Beyond T2 with three-electron density matrices: CNCHO, (6e, 6o)

The model geometry is planar Cs, with these bond lengths in Å: C1–O 1.18; C1–N 1.40; C2–N 1.18; C1–H 1.11. Angles: C1–N–C2 180°, O–C1–N 125°, H–C1–N 111°. H is the Coulomb Hamiltonian of 6 electrons in the 6 natural orbitals of a ¹A′ CASSCF/cc-pVDZ solution, with 11 inner orbitals (9 a′, 2 a″) kept full. This finite model is defined by its integrals in double precision, and its lower bounds say nothing about the continuum.

Orbitals (Cs labels; main atomic weights):
1 (a′): σ(C2–N); N 2p 39%, C2 2s 23%, N 2s 19%
2 (a′): on C2; C2 2s 55%, C2 2p 43%
3 (a′): in-plane π(C2–N); N 2p 64%, C2 2p 33%
4 (a′): in-plane π*(C2–N); C2 2p 64%, N 2p 33%
5 (a″): π*(C2–N); C2 2p 69%, N 2p 18%, non-valence 11%
6 (a′): σ*(C2–N); C2 2p 37%, N 2s 27%, C2 2s 19%

The determinant Φ with occupations |222000⟩ lies at −205.5945 hartree. E is H's lowest singlet eigenvalue, in millihartree (mEh) from there, and −E will be called the correlation energy. How much of the gap that the two-electron conditions leave do the four three-electron conditions close, and which of them matter?

Energy bounds are rounded outwards (lower ones down, upper ones up). The gaps and percentages that follow come from the printed numbers.

⟨H⟩ is linear in the one- and two-electron density matrices (the moments), so its minimum under conditions that every state obeys is a lower bound, here certified in interval arithmetic. The minimizing moments are called the optimum. With annihilators a, occupations n = a†a and their total N, ⟨B†B⟩ ≥ 0 for any linear combination B of monomials aa (D), a†a† (Q) or a†a (G). For aaa (T1) or a†aa (T2), the three-electron terms cancel in ⟨B†B + BB†⟩ ≥ 0. The moments are spin-invariant, and obey the sum rules ⟨X(N − 6)⟩ = ⟨XS_z⟩ = 0 for X = 1 or a†a.

Full CI (100 ¹A′ functions) gives a state Ψ with the leading weights |222000⟩ 0.955, |220200⟩ 0.018, |202020⟩ 0.013, |121101⟩ 0.0060, |202200⟩ 0.0021, |211101⟩ 0.0019. Ψ proves E ≤ −68.1866 and is numerically exact, so a lower bound's gap to that is its own slack. With two-electron moments alone:
conditions | E ≥ | gap | gap over −E | seconds
DQG | −72.97 | 4.7834 | 7.0% | 0.07
DQG+T1 | −69.359 | 1.1724 | 1.7% | 0.1
DQG+T1+T2 | −68.2590 | 0.0724 | 0.11% | 0.6

T1 and T2 each ask only that a sum of two squares be positive. With three-electron moments as further unknowns, each square can be held positive alone: ⟨B†B⟩ ≥ 0 for B of type aaa (D3) and a†a†a† (Q3), which add up to T1, and a†aa (E3) and a†a†a (F3), which add up to T2. The sum rules, now also with X = a†a†aa, tie the 20 electron triples to the 15 pairs. The unknowns grow from 237 to 1,707, and the new conditions are matrices of these sizes, by spatial symmetry.
operators | a′ | a″
D3, Q3, spin 1/2 | 45 | 25
D3, Q3, spin 3/2 | 10 | 10
E3, F3, spin 1/2 | 140 | 76
E3, F3, spin 3/2 | 55 | 35

Each line below adds some of them to DQG+T1+T2. An eigenvalue is the least value of a condition's mean square over B with coefficients of norm 1, and the last column has those below −10⁻⁵ of the conditions left out, at the optimum found. That optimum is uncertified. Its three-electron moments do not enter ⟨H⟩ and need not be unique, so one violated inequality can sometimes be mended at no cost, even where the whole condition cannot.
added | E ≥ | gap over −E | share of the DQG+T1+T2 gap closed | seconds | eigenvalues
D3 and Q3 | −68.2586 | 0.11% | 0.6% | 11 | E3 −0.0013, F3 −0.0013
E3 | −68.1971 | 0.015% | 85% | 9.2 | Q3 −0.00009, F3 −0.00017
F3 | −68.1952 | 0.013% | 88% | 5.8 | D3 −0.00015, E3 −0.00022
E3 and F3 | −68.1871 | 0.00073% | 99.3% | 11 | –
all four | −68.1870 | 0.00059% | 99.4% | 16 | –

With D3 and Q3, the optimum violates E3, for example on orbitals 3 [in-plane π(C2–N)] and 5 [π*(C2–N)]. For B = a†₅↓a₅↑a₃↑, B†B = n₃↑n₅↑(1−n₅↓) = n₃↑n₅↑ − n₃↑n₅↑n₅↓ has the rounded mean 0.00000 in Ψ, but −0.00011 in that optimum. T2 lets this pass, because the optimum's ⟨BB†⟩ is just large enough to make up for it. Imposing this inequality alone gives E ≥ −68.2583, closing 0.4% of the gap of that rung.

With F3, the optimum violates E3, for example on orbitals 5 [π*(C2–N)] and 6 [σ*(C2–N)]. For B = a†₅↓a₆↑a₅↑, B†B = n₅↑(1−n₅↓)n₆↑ = n₅↑n₆↑ − n₅↑n₅↓n₆↑ has the rounded mean 0.000000 in Ψ, but −0.000004 in that optimum. T2 lets this pass, because the optimum's ⟨BB†⟩ is about 0.000010, which makes up for it. Imposing this inequality alone gives E ≥ −68.1950, closing 2.3% of the gap of that rung.

The optima can be compared with Ψ. In this selection, n with no arrow counts both spins, and S is an orbital's spin.
rounded mean of | Ψ | all four | DQG+T1+T2 | DQG
n₁ | 1.989 | 1.989 | 1.989 | 1.987
n₂ | 1.965 | 1.965 | 1.964 | 1.960
n₃ | 1.954 | 1.954 | 1.954 | 1.948
n₄ | 0.050 | 0.050 | 0.050 | 0.055
n₅ | 0.029 | 0.029 | 0.029 | 0.035
n₆ | 0.014 | 0.014 | 0.014 | 0.014
a†₄↑a†₄↓a₃↓a₃↑ | −0.133 | −0.133 | −0.133 | −0.138
a†₅↑a†₅↓a₂↓a₂↑ | −0.116 | −0.116 | −0.117 | −0.122
a†₄↑a†₄↓a₂↓a₂↑ | −0.045 | −0.045 | −0.045 | −0.053
S₃·S₄ | −0.005 | −0.005 | −0.005 | −0.003

So −68.1870 ≤ E ≤ −68.1866. The three-electron conditions close the gap to 0.0004 mEh, for 27 times the run time.